The magnetization curve of the spin-½ Heisenberg dimer–plaquette chain

Each cell n ∈ ℤ has spins aₙ, bₙ, cₙ and dₙ of length ½ (ħ = 1), and

H = H₀ − h Sᶻ_total, with H₀ = Σₙ [aₙ·bₙ + aₙ·cₙ + bₙ·dₙ + cₙ·dₙ + 0.25 bₙ·cₙ + 0.75 dₙ·aₙ₊₁].

Bound M, the ground state's Sᶻ per cell, for h ≥ 0.

Bounds on energies, M and h are rounded outwards (lower ones down, upper ones up). Widths come from the printed bounds.

Let e(h) be the ground-state energy per cell. At h = 0.6, the translates of

K = a₂·b₂ + a₂·c₂ + b₂·d₂ + c₂·d₂ + 0.25 b₂·c₂ + 0.375 d₁·a₂ + 0.375 d₂·a₃ − 0.6 aᶻ₂ − 0.6 bᶻ₂ − 0.6 cᶻ₂ − 0.6 dᶻ₂

add up to H. The lowest sectors of K begin at −1.985 for total Sᶻ = −1 (15 states), −2.028 for 0 (20), −2.040 for 1 (15) and −1.463 for 2 (6). So e(0.6) ≥ −2.040.

Below, L ≤ e comes in the same way from clusters of up to ten spins, with the best added operator that cancels between translates. These are separate certificates, which are not printed, and L(0.6) = −1.9882 improves on the bound from K. A matrix-product state with ⟨H₀⟩ ≤ ε and magnetization m (both rounded safely) gives e ≤ U = ε − hm, rounded up. Reversing all spins shows that M ≥ 0 for h > 0. A ground state at h is a trial state at h′, so (h′ − h)M ≤ U(h) − L(h′), and the best h′ on each side gives the last column. A cluster certificate proves M = 2 for h > 2.444.

h | ε | m | U | L | proved M
0 | −1.9856 | 0 | −1.9856 | −1.9878 | within ±0.0044
0.2 | −1.9856 | 0 | −1.9856 | −1.9878 | 0 to 0.0065
0.4 | −1.9856 | 0 | −1.9856 | −1.9879 | 0 to 0.013
0.6 | −1.9856 | 0 | −1.9856 | −1.9882 | 0 to 0.17
0.8 | −1.7739 | 0.2854 | −2.0022 | −2.018 | 0.07 to 0.54
1 | −1.5475 | 0.5397 | −2.0872 | −2.11 | 0.34 to 0.76
1.2 | −1.3662 | 0.7052 | −2.2124 | −2.239 | 0.51 to 0.91
1.4 | −1.1777 | 0.8502 | −2.3679 | −2.395 | 0.64 to 1.02
1.6 | −0.9567 | 1 | −2.5567 | −2.575 | 0.80 to 1.09
1.8 | −0.9567 | 1 | −2.7567 | −2.774 | 0.90 to 1.24
2 | −0.5337 | 1.2242 | −2.9821 | −3.004 | 1.04 to 1.39
2.2 | −0.1238 | 1.419 | −3.2456 | −3.26 | 1.20 to 1.61
2.4 | 0.623 | 1.7418 | −3.5573 | −3.5661 | 1.48 to 1.97
2.6 | 1.25 | 2 | −3.95 | −3.95 | 2

The trial energy −1.9856 exceeds L(0.6) by at most 0.0026, so M ≤ 0.0026/(0.6 − h) below 0.6. For 0 < h ≤ 0.45, this keeps M within 0 to 0.018. The trial state at h = 0 has, averaged over n, ⟨aₙ·bₙ⟩ = −0.486, ⟨aₙ·cₙ⟩ = −0.486, ⟨bₙ·dₙ⟩ = −0.486, ⟨cₙ·dₙ⟩ = −0.486, ⟨bₙ·cₙ⟩ = 0.250 and ⟨dₙ·aₙ₊₁⟩ = −0.136.

The trial states stay at m ≈ 1 (1/2 of saturation) from h = 1.6 to 1.8, but with U − L up to 0.0183 there, M is held only loosely. The trial state at h = 1.6 has, averaged over n, ⟨aᶻₙ⟩ = 0.198, ⟨bᶻₙ⟩ = 0.302, ⟨cᶻₙ⟩ = 0.302, ⟨dᶻₙ⟩ = 0.198, ⟨aₙ·bₙ⟩ = −0.225, ⟨aₙ·cₙ⟩ = −0.225, ⟨bₙ·dₙ⟩ = −0.225, ⟨cₙ·dₙ⟩ = −0.225, ⟨bₙ·cₙ⟩ = 0.250 and ⟨dₙ·aₙ₊₁⟩ = −0.158.

At h = 0.4, the rows 0 and 0.6 give (−1.9878 + 1.9856)/0.4 ≤ M ≤ (−1.9856 + 1.9882)/0.2. That interval depends on the cluster (a run of sites in the order a₁, b₁, c₁, d₁, a₂, …) as follows.

best of up to three clusters of each length, by the sum of both L | L(0) | L(0.6) | M(0.4) | width, as a part of saturation | time
a₁…a₂ | −2.048 | −2.102 | 0 to 0.59 | 30% | 0.1 s
a₁…b₂ | −2.048 | −2.085 | 0 to 0.50 | 25% | 0.2 s
a₁…c₂ | −1.998 | −2.006 | 0 to 0.11 | 5.5% | 0.3 s
a₁…d₂ | −1.998 | −2 | 0 to 0.072 | 3.6% | 0.5 s
a₁…a₃ | −1.9889 | −1.9891 | 0 to 0.018 | 0.90% | 2 s
first table (up to 10 spins) | −1.9878 | −1.9882 | 0 to 0.013 | 0.65% | 10 s

The rounded table can't prove an exactly flat plateau, but it limits how wide one can be. A state of magnetization M has ⟨H₀⟩ ≥ L + hM for every row of the first table. To be a ground state it must lie at or below every trial energy, which is possible only between the fields listed here for chosen values of M.

M | ⟨H₀⟩ ≥ | lowest h | highest h
0 | −1.9878 | 0 | (−1.7739 + 1.9878)/0.2854 ≤ 0.75
1 | −0.974 | (−0.974 + 1.1777)/(1 − 0.8502) ≥ 1.35 | (−0.5337 + 0.974)/(1.2242 − 1) ≤ 1.97